Band bottom of a hexagonal array of quantum dots with space group P3₂12

A particle in the infinite continuum has H = −∇²/(4π²) + V. The cell is spanned by two unit vectors 120° apart and a perpendicular one of length 0.8. With centres in fractional coordinates, V = −2.5 in balls of radius 0.17 centred at (0.4, 0.2, 1/2), (0.8, 0.2, 1/6) and (0.8, 0.6, 5/6); and V = 0 elsewhere. Bound its least energy E₀.

Bounds are rounded outwards (lower ones down, upper ones up), and each term in a sum's upper bound is rounded up. Percentage widths come from the printed numbers.

The balls fill f = 3×(4π/3)×0.17³/(0.8×√3/2) ≈ 0.08911 of the cell. So ⟨V⟩ ≈ −0.2228, its variance is σ² ≈ 0.5073, and −2.5 ≤ E₀ ≤ −0.222. Wave vectors are listed in the reciprocal basis, so exp(2πi G·r) is periodic for integers G = (h, j, l), and |G|² = (4/3)[h² + hj + j² + 1.171875l²]. The ground state is periodic, and every wave but the constant has kinetic energy t = |G|² ≥ 4/3. Temple's bound fails, since 4/3 − 2.5 doesn't exceed ⟨V⟩. Capping all those t at 4/3 lowers H to 4/3 + V minus 4/3 times the projector on the constant. So E is a lower bound if 4/3 + V − E is positive, with harmonic mean at least 4/3. At E = −1.382 that mean is 1/(0.08911/(4/3 − 1.118) + 0.91089/(4/3 + 1.382)) ≈ 1.3346.

The Fourier coefficients are V(G) = V f F S, where F = 3(sin x − x cos x)/x³ at x = 2π|G| × radius, and S is the mean of exp(−2πi G·r) over the centres. Let w sum |V(G)|² over a set of equivalent G, so that by Parseval the w total σ². Among the first shells, it vanishes for (0, 0, 1) and (0, 0, 2). Off the constant, H ≥ t − 2.5, so by the Schur complement any E below −7/6 with Σ w/(t − 2.5 − E) ≤ ⟨V⟩ − E is a lower bound. Try E = −1.217, with F and w calculated from unrounded values:

G | count | t | x | F | S | w | w/(t − 1.283) ≤
(1, 0, 0) | 6 | 4/3 | 1.23 | 0.856 | −0.064 + 0.438i | 0.042756 | 0.8495
(1, 0, 1) | 12 | 139/48 | 1.82 | 0.706 | 0.373 + 0.513i | 0.1194 | 0.0741
(1, 1, 0) | 6 | 4 | 2.14 | 0.612 | −0.206 | 0.00473 | 0.0018
(2, 0, 0) | 6 | 16/3 | 2.47 | 0.510 | −0.436 + 0.709i | 0.05363 | 0.0133
(2, −1, 1) | 6 | 5.5625 | 2.52 | 0.493 | 0.132 + 0.228i | 0.00504 | 0.0012
(1, 1, 1) | 6 | 5.5625 | 2.52 | 0.493 | 0.471 − 0.816i | 0.06439 | 0.0151

The remaining 0.2174, or 43% of σ², has t ≥ 331/48 and adds at most 0.0388. The total, 0.9938, is under ⟨V⟩ − E ≥ 0.9942, so E₀ ≥ −1.217, which beats −1.382.

In real space, cut out a ball of radius 0.24 around each dot, with a free (Neumann) wall, which can only lower the energy. These don't overlap, and H ≥ 0 between them. At E = −1.015 the radial solution sin(qr)/r has q ≈ 7.6567, no node, and u′/u ≈ −3.770 at r = 0.17. The outer solution, with decay rate 6.330 and no slope at the wall, has the lower value −3.772 there. Joined, they make a positive u with Hu ≥ Eu, so E₀ ≥ −1.015, which is better than −1.217.

Now keep all waves below t = Λ, and write [g] for a function's matrix in them. Schur's bound subtracts ([V²] − [V]²)/(Λ − 2.5 − E) from [V]. Capping the kinetic energy at Λ replaces [V] by [1/(Λ + V − E)]⁻¹ − Λ + E, since a positive g is at least [1/g]⁻¹. Either way, E is a lower bound if t plus that matrix has no eigenvalue below E.

waves | Λ | Ritz (upper) | Schur | capped | width/(⟨V⟩ − E₀) | time
1 | 4/3 | −0.22 | −1.55 | −1.39 | 663% | 3 ms
21 | 4 | −0.31 | −0.67 | −0.56 | 142% | 4 ms
47 | 6.90 | −0.361 | −0.475 | −0.448 | 49% | 7 ms
149 | 14.1 | −0.395 | −0.416 | −0.415 | 11% | 49 ms
393 | 26.9 | −0.3973 | −0.4059 | −0.4055 | 4.6% | 0.6 s
977 | 148/3 | −0.3994 | −0.4024 | −0.4024 | 1.7% | 8.3 s

So −0.4024 ≤ E₀ ≤ −0.3994. The table's percentages take ⟨V⟩ − E₀ as 0.1766. From 149 waves on, the width falls about as Λ^−1.5. The Ritz state has kinetic energy 0.26, and 26% of its weight in the balls, which fill 8.9%.

Second-order perturbation theory has Σw/t ≈ 0.0321 + 0.0412 + 0.0012 + 0.0101 + 0.0009 + 0.0116, plus at most 0.0316. Its energy, in [−0.352, −0.319], is provably too high.

At other strengths:

V scaled by | ⟨V⟩ | capped, one wave | E₀ from 393 waves
−1 | 0.223 | 0.079 | [0.1458, 0.1480]
0.25 | −0.056 | −0.093 | [−0.0637, −0.0633]
1 | −0.223 | −1.382 | [−0.4055, −0.3973]
4 | −0.891 | −8.802 | [−5.27, −5.10]